Randomly cut springs in a harmonic stacked kagome lattice: the zero-point energy

Atoms of mass 1 on the infinite stacked kagome lattice (kagome layers directly above one another) have one displacement x each. A site has 4 in-plane bonds and 2 interlayer bonds. A bond costs ½K(x_i − x_j)², with K = 4 (in-plane) and 1 (interlayer). Independently, with probability 2/3, each in-plane bond is removed.
Bound the quantum ground-state energy per atom, e, with ħ = 1.

Bounds and ranges, including those in percent, are rounded outwards (lower ends down, upper ends up). Gaps and other percentages come from the printed bounds.

Let ξ = 1 or 0 be the factor on an in-plane bond's stiffness, so that ξ_k = ⟨ξᵏ⟩ = 1/3 for every k ≥ 1. With D the force-constant matrix in mass-weighted coordinates, e = ½ tr √D per atom. This is 2.04777 to 2.04786 if every ξ = 1, and 0.63578 to 0.63708 if every ξ = 0. It is jointly concave in the ξ's and, as a trace norm, jointly convex in their square roots. By Jensen's inequality, the uniform crystal with ξ = 1/3 gives e ≤ 1.317, and that with ξ = 1/9 = ⟨√ξ⟩² gives e ≥ 0.942. Raising one ξ lowers D^(−1/2), and with it the slope of e in any other, so e is also concave in the probability. Two pure domains thus give e ≥ 1/3 × 2.04777 + 2/3 × 0.63578 ≥ 1.106.

At most μ₀ = 1 mode per atom can have ω > 0. The moments μ_k = tr Dᵏ per atom are sums over closed walks on the springs. Staying on one has the weight K(1/m_i + 1/m_j), and stepping to another at the same atom ±K/m. Using one in-plane bond j times brings a factor ξ_j:
μ₁ = 2 + 16ξ₁ = 22/3
μ₂ = 6 + 64ξ₁ + 128ξ₂ + 192ξ₁² = 274/3
μ₃ = 20 + 288ξ₁ + 768ξ₂ + 1152ξ₁² + 1024ξ₃ + 4608ξ₁ξ₂ + 1280ξ₁³ = 37820/27
μ₄ = 70 + 1280ξ₁ + 4096ξ₂ + 7424ξ₁² + 8192ξ₃ + 36864ξ₁ξ₂ + 10240ξ₁³ + 8192ξ₄ + 49152ξ₁ξ₃ + 27648ξ₂² + 71680ξ₁²ξ₂ − 2048ξ₁⁴ = 1926694/81

Now 2e sums ω over the modes, and μ_k sums ω²ᵏ. By Hölder's inequality, e ≤ ½√(μ₀μ₁) ≤ 1.3541 and e ≥ ½√(μ₁³/μ₂) ≥ 1.0389. Polynomials that are nonnegative for ω ≥ 0 and have no odd power beyond ω, summed over the modes, do better:
(ω − 2)²(ω − 4)²(ω² + 12ω + 44) = ω⁶ − 48ω⁴ + 1200ω² − 3456ω + 2816 ≥ 0, so 6912e ≤ 2816μ₀ + 1200μ₁ − 48μ₂ + μ₃, or e ≤ 1.2490.
ω(ω − 3)²(ω − 4)²(61ω³ + 854ω² + 4309ω + 8232) = 61ω⁸ − 3194ω⁶ + 64621ω⁴ − 762480ω² + 1185408ω ≥ 0, so 2370816e ≥ 762480μ₁ − 64621μ₂ + 3194μ₃ − 61μ₄, or e ≥ 1.1441.

Such polynomials with n double roots need the moments up to μ_2n, and the best roots are Gauss nodes. The moments are exact, from an expansion in the fluctuations of ξ with the listed number of terms.
n | μ_2n/μ_(2n−1) | terms | e ≥ | e ≤ | gap/upper bound | seconds from n − 1 to n
2 | 17.0 | 139 | 1.156 | 1.248 | 7.4% | 0.003
3 | 18.9 | 1171 | 1.194 | 1.232 | 3.1% | 0.008
4 | 20.1 | 9488 | 1.2086 | 1.2272 | 1.5% | 0.04
5 | 20.9 | 75294 | 1.2152 | 1.2254 | 0.83% | 0.4
6 | 21.5 | 591436 | 1.2186 | 1.2246 | 0.49% | 4
In all, 1.2186 ≤ e ≤ 1.2246.

The random mixture lies 10.0% to 10.7% above two pure domains. At other probabilities, with n = 5:
probability | μ₁ | μ₂ | e ≥ | e ≤ | excess over domains
0.1 | 16.4 | 334.32 | 1.94242 | 1.94437 | 1.8% to 2.0%
0.25 | 14 | 258 | 1.77521 | 1.77796 | 4.7% to 5.0%
0.5 | 10 | 150 | 1.4591 | 1.4650 | 8.6% to 9.2%
0.75 | 6 | 66 | 1.0811 | 1.0945 | 9.2% to 10.7%
0.9 | 3.6 | 27.12 | 0.8175 | 0.8365 | 5.0% to 7.7%